Free energy of the Ising ferromagnet on the bilayer honeycomb lattice

The infinite bilayer honeycomb lattice has sites A, B, C and D in each cell (x,y). The bonds are A–B, A–C, A–C(−1,0), A–C(0,−1), B–D, B–D(−1,0), B–D(0,−1), C–D and their translates, where a bare letter means cell 0. Each site has a spin + or −, and δᵢⱼ is 1 for equal spins and 0 otherwise. The Boltzmann weight has a factor (3/2)^δᵢⱼ for each bond. Up to a shift of the energy's zero, that is H = −ΣJσᵢσⱼ with βJ = 0.203. Z sums these weights on a box of N sites with free boundaries. Bound p = lim (ln Z)/N, which is −βf per site.

Bounds are rounded outwards (lower ones down, upper ones up). Gaps and percentages come from the printed numbers.

The best product state found is uniform. By Gibbs–Bogoliubov, p is at least any state's entropy plus its mean log weight, here ln 2 + ln(3/2), so p ≥ 1.0986.

Order the sites by y, then x, then letter, and write the weight as a product of one factor W per site, which depends on that site and on a few earlier ones, its shield. Summing over the last site turns its W into a number R(shield), and so on backwards, so each site multiplies Z by between min R and max R. Moving a positive factor from some sites in one W to their translates in another leaves p unchanged, and can make R more even. Each site is numbered 0, and its shield 1, 2, … is the first k of its list, but always includes those before the semicolon, with which it interacts.
A: C(−1,0), C(0,−1); D(−1,0), D(0,−1), C(1,−1), D(1,−1), C(2,−1), D(2,−1), C(3,−1), C(−2,0)
B: A, D(−1,0), D(0,−1); D(1,−1), C(1,−1), D(2,−1), C(−1,0), C(2,−1), D(3,−1), D(−2,0)
C: A; B, C(1,−1), D(1,−1), C(−1,0), C(2,−1), D(−1,0), D(2,−1), C(3,−1), C(−2,0)
D: C, B; D(1,−1), C(1,−1), D(−1,0), D(2,−1), C(−1,0), C(2,−1), D(3,−1), D(−2,0)
Shield states are listed up to reversing all spins.

With nothing moved, only the sites that interact with site 0 matter.
A: W = (3/2)^(δ₀₁ + δ₀₂), so R(++) = 9/4 + 1 = 13/4, R(+−) = 2×3/2 = 3.
B: W = (3/2)^(δ₀₁ + δ₀₂ + δ₀₃), so R(+++) = 27/8 + 1 = 35/8, R(++−) = R(+−+) = R(+−−) = 9/4 + 3/2 = 15/4.
C: W = (3/2)^δ₀₁, and R = 3/2 + 1 = 5/2 always.
D: W = (3/2)^(δ₀₁ + δ₀₂), so R(++) = 9/4 + 1 = 13/4, R(+−) = 2×3/2 = 3.
Hence 3 × 15/4 × 5/2 × 3 ≤ e^(4p) ≤ 13/4 × 35/8 × 5/2 × 13/4, and 1.108 ≤ p ≤ 1.188.

At k = 2, move factors from 1,2 of D to 0,2 of C.
A: W = (3/2)^(δ₀₁ + δ₀₂), so R(++) = 9/4 + 1 = 13/4, R(+−) = 2×3/2 = 3.
B: W = (3/2)^(δ₀₁ + δ₀₂ + δ₀₃), so R(+++) = 27/8 + 1 = 35/8, R(++−) = R(+−+) = R(+−−) = 9/4 + 3/2 = 15/4.
C: W = (3/2)^δ₀₁ · (11/10)^δ₀₂, so R(++) = 33/20 + 1 = 53/20, R(+−) = 3/2 + 11/10 = 13/5.
D: W = (3/2)^(δ₀₁ + δ₀₂) · (10/11)^δ₁₂, so R(++) = 45/22 + 10/11 = 65/22, R(+−) = 2×3/2 = 3.
Hence 3 × 15/4 × 13/5 × 65/22 ≤ e^(4p) ≤ 13/4 × 35/8 × 53/20 × 3, and 1.114 ≤ p ≤ 1.182.

At k = 3, move factors from 1,2 of A to 0,3 of C; 1,3 of A to 1,0 of D; 1,2 of B to 0,3 of A; 2,3 of B to 0,3 of D and 1,2 of D to 0,2 of C.
A: W = (3/2)^(δ₀₁ + δ₀₂) · (12/13)^(−δ₀₃ + δ₁₂) · (58/59)^δ₁₃, so R(+++) = 2.212 + 0.907 = 3.119, R(++−) = 2.077 + 1 = 3.077, R(+−+) = 1.597 + 1.475 = 3.072, R(+−−) = 1.500 + 1.625 = 3.125.
B: W = (3/2)^(δ₀₁ + δ₀₂ + δ₀₃) · (12/13)^(δ₁₂ + δ₂₃), so R(+++) = 486/169 + 144/169 = 630/169, R(++−) = R(+−−) = 27/13 + 18/13 = 45/13, R(+−+) = 9/4 + 3/2 = 15/4.
C: W = (3/2)^δ₀₁ · (13/12)^δ₀₃ · (15/14)^δ₀₂, so R(+++) = 195/112 + 1 = 307/112, R(++−) = 45/28 + 13/12 = 113/42, R(+−+) = 13/8 + 15/14 = 151/56, R(+−−) = 3/2 + 65/56 = 149/56.
D: W = (3/2)^(δ₀₁ + δ₀₂) · (59/58)^δ₀₁ · (13/12)^δ₀₃ · (14/15)^δ₁₂, so R(+++) = 2.3142 + 0.9333 ≈ 3.248, R(++−) = 2.136 + 1.011 = 3.147, R(+−+) = 1.653 + 1.500 = 3.153, R(+−−) = 1.526 + 1.625 = 3.151.
Hence, rounding outwards, 3.072 × 45/13 × 149/56 × 3.147 ≤ e^(4p) ≤ 3.125 × 15/4 × 307/112 × 3.248, and 1.122 ≤ p ≤ 1.162.

At k = 4, move factors from 1,2 of A to 0,3 of C; 1,3 of A to 1,0 of D; 1,2 of B to 0,3 of A; 1,3 of B to 0,4 of A; 2,3 of B to 0,3 of D; 1,2 of C to 1,0 of B; 1,2 of D to 0,2 of C and 1,3 of D to 0,4 of C.
A: W = (3/2)^(δ₀₁ + δ₀₂) · (12/13)^(−δ₀₃ − δ₀₄ + δ₁₂) · (35/36)^δ₁₃, so R(++++) = 2.370 + 0.897 = 3.267, R(+++−) = R(+−+−) = 2.188 + 0.972 = 3.160, R(++−+) = R(+−−+) = 2.250 + 1 = 3.250, R(++−−) = 2.077 + 1.083 = 3.160, R(+−++) = 1.712 + 1.458 = 3.170, R(+−−−) = 1.500 + 1.760 = 3.260.
B: W = (3/2)^(δ₀₁ + δ₀₂ + δ₀₃) · (12/13)^(δ₁₂ + δ₁₃) · (25/27)^δ₂₃ · (73/72)^δ₀₁, so R(++++) = R(+++−) = 2.700 + 0.789 = 3.489, R(+−−+) = R(+−−−) = 1.4082 + 2.0833 ≈ 3.492, and otherwise R = 3.490.
C: W = (3/2)^δ₀₁ · (13/12)^δ₀₃ · (72/73)^δ₁₂ · (37/34)^δ₀₂ · (61/60)^δ₀₄, so R(++++) = 1.7732 + 0.9863 ≈ 2.760, R(+++−) = 2.747, R(++−+) = 2.705, R(++−−) = 1.610 + 1.086 = 2.696, R(+−++) = 2.740, R(+−+−) = 2.731, R(+−−+) = 2.704, R(+−−−) = 2.699.
D: W = (3/2)^(δ₀₁ + δ₀₂) · (36/35)^δ₀₁ · (27/25)^δ₀₃ · (34/37)^δ₁₂ · (60/61)^δ₁₃, so R(++++) = R(+++−) = 2.259 + 0.904 = 3.163, R(++−+) = R(++−−) = 2.127 + 0.992 = 3.119, R(+−++) = R(+−+−) = 1.639 + 1.475 = 3.114, R(+−−+) = R(+−−−) = 1.543 + 1.620 = 3.163.
Hence, rounding outwards, 3.159 × 3.488 × 2.696 × 3.114 ≤ e^(4p) ≤ 3.268 × 3.492 × 2.760 × 3.163, and 1.131 ≤ p ≤ 1.151.

Next, arbitrary moved factors are optimized for each side separately, the lower one by a local search. The upper bound is then the Markov entropy decomposition, which replaces the entropy per site by that of a site given its shield. Gaps are relative to Δ = p − 1.0986, the gain over uniformly random states, which is 0.0422 at the midpoint of the best bounds.
k | shield states | p ≥ | p ≤ | gap/Δ | time
1 | 9 | 1.108 | 1.188 | 190% | 0.06 s
2 | 10 | 1.118 | 1.179 | 145% | 0.06 s
3 | 16 | 1.127 | 1.157 | 71% | 0.06 s
4 | 32 | 1.1378 | 1.1437 | 14% | 0.06 s
6 | 128 | 1.1401 | 1.1415 | 3.3% | 0.1 s
8 | 512 | 1.14071 | 1.14086 | 0.36% | 0.3 s
10 | 2,048 | 1.140740 | 1.140833 | 0.22% | 4 s

The Bethe approximation, 1.1394, lies 3.2% of Δ below the best lower bound. At k = 8, the upper bound is 1.188 with nothing moved, no better with one-site factors, 1.14092 with pairs, no better with triples and 1.14086 with four-site factors, as with all factors.

The local distribution that attains the k = 10 upper bound has, uncertified, ⟨δᵢⱼ⟩ = 0.607, against 0.500 in the product state. With the weight (3/2)^(δᵢⱼ) changed to w^(δᵢⱼ), the bounds on p are these.
w | product state ≥ | k = 8 ≥ | k = 8 ≤
8/7 | 0.826 | 0.83114786 | 0.83114797
5/4 | 0.916 | 0.9288302 | 0.9288329
4/3 | 0.980 | 1.001772 | 1.001787
3/2 | 1.098 | 1.14071 | 1.14086
5/3 | 1.204 | 1.27174 | 1.27242
2 | 1.461 | 1.5148 | 1.5207
3 | 2.210 | 2.2128 | 2.2151